Two charged anyons with statistics parameter 2/5 in a trap, between two solvable couplings

Two anyons in a plane gain the phase exp(iπα), α = 2/5, on exchange, and their wavefunction vanishes at contact. They have H = ½(p₁² + p₂² + r₁² + r₂²) + V in oscillator units, with V = 8/r at distance r. E is the lowest level with relative angular momentum α and an unexcited centre of mass.

Bounds are rounded outwards (lower ones down, upper ones up), and λ's fraction of the way between the solvable couplings is rounded down. Relative errors come from the printed numbers.

Write the state as f(r) times the free r^(2/5) exp(−r²/4). On f, H = 12/5 + K + V, and means ⟨…⟩ have the weight r^(9/5) exp(−r²/2). Here Krᵏ = k rᵏ − k(k + 4/5) rᵏ⁻². With V = λ/r and ε = E − 12/5, f = Σcₖrᵏ needs k(k + 4/5)cₖ = λcₖ₋₁ + (k − 2 − ε)cₖ₋₂, with c₀ = 1.

To end at degree 4 the series needs ε = 4, and then c₁ = (5/9)λ, c₂ = −5/7 + (25/252)λ², c₃ = −(250/1197)λ + (125/14364)λ³, c₄ = 25/336 − (1625/76608)λ² + (625/1378944)λ⁴ and c₅ = (775/79344)λ − (6875/6664896)λ³ + (625/39989376)λ⁵. The largest zero of c₅, λ² = 33 + √(11601/25), λ ≈ 7.38523, gives the nodeless ground state f ≈ 1 + 4.103r + 4.697r² + 1.963r³ + 0.2658r⁴.

To end at degree 5 the series needs ε = 5, and then c₁ = (5/9)λ, c₂ = −25/28 + (25/252)λ², c₃ = −(3925/14364)λ + (125/14364)λ³, c₄ = 125/896 − (5125/172368)λ² + (625/1378944)λ⁴, c₅ = (315325/13329792)λ − (8125/4998672)λ³ + (625/39989376)λ⁵ and c₆ = −625/182784 + (10674875/8157832704)λ² − (3125/61337088)λ⁴ + (3125/8157832704)λ⁶. The largest zero of c₆, λ ≈ 9.98020, gives likewise f ≈ 1 + 5.545r + 8.989r² + 5.924r³ + 1.675r⁴ + 0.1678r⁵.

ε(λ) is concave, being a minimum of linear functions, and λ = 8 lies at least 0.23690 of the way from 7.38523 to 9.98020, so ε ≥ 4 + 0.23690 ≥ 4.2369. The two exact states, used as trial states, give the tangents 4 + 0.61477 × 0.40565 ≤ 4.2494 and 5 − 1.9802 × 0.36754 ≤ 4.2722, whose slopes are their means of 1/r. The chord can be rescaled. Give the first problem 0.77 of the relative kinetic energy and 0.733 of the trap, and the second the rest. They use 7.38523(0.77³ × 0.733)^¼ + 9.98020(0.23³ × 0.267)^¼ ≈ 7.9997 of λ, so ε ≥ (27/5)√(0.77 × 0.733) + (32/5)√(0.23 × 0.267) − 7/5 ≥ 4.2428.

At λ = 8 itself, take ε = 4.233, the best from a scan, and stop at degree 5, working with exact coefficients and rounding only for display:
f ≈ 1 + (40/9)r + 5.5933r² + 2.6647r³ + 0.45978r⁴ + 0.013540r⁵
(K + V − 4.233)f ≈ 0.001190r⁴ + 0.01039r⁵.
Both are positive, so Barta gives ε ≥ 4.233.
With 4.3 and degree 4:
f ≈ 1 + (40/9)r + 5.5813r² + 2.6302r³ + 0.42731r⁴
(K + V − 4.3)f ≈ −0.0007469r³ − 0.1282r⁴.
Their signs differ everywhere, so the mean energy is lower and ε ≤ 4.3.

⟨Krᵏ⟩ = 0 and ⟨r⟩ = μ = √2 Γ(19/10)/Γ(7/5) ≈ 1.532963 give ⟨r²⟩ = 14/5, ⟨r³⟩ = (19/5)μ, ⟨r⁴⟩ = 336/25, ⟨r⁵⟩ = (551/25)μ, ⟨r⁶⟩ = 11424/125, ⟨r⁷⟩ = (21489/125)μ and ⟨r⁸⟩ = 502656/625, and so on. So Barta's unrounded f has ⟨f²⟩ ≈ 4396.7, mean 4.233 + 0.013147444 and variance 5.4977×10⁻⁵. The series ends at degree 6 with one change of sign at λ ≈ 7.933, where the second level is therefore at least 6, and it rises with λ, so Temple subtracts 5.4977×10⁻⁵/(6 − 4.246147444).

Against the estimate ε ≈ 4.24611658 from 14 powers:
method | ε | relative error
chord | ≥ 4.2369 | 0.22%
rescaled chord | ≥ 4.2428 | 0.078%
series of degree 5 | ≥ 4.233 | 0.31%
Temple | ≥ 4.24611609 | 1.2×10⁻⁵%
better tangent | ≤ 4.2494 | 0.077%
series of degree 4 | ≤ 4.3 | 1.3%
mean of Barta's f | ≤ 4.246148 | 0.00074%
Hence 6.64611609 ≤ E ≤ 6.646148.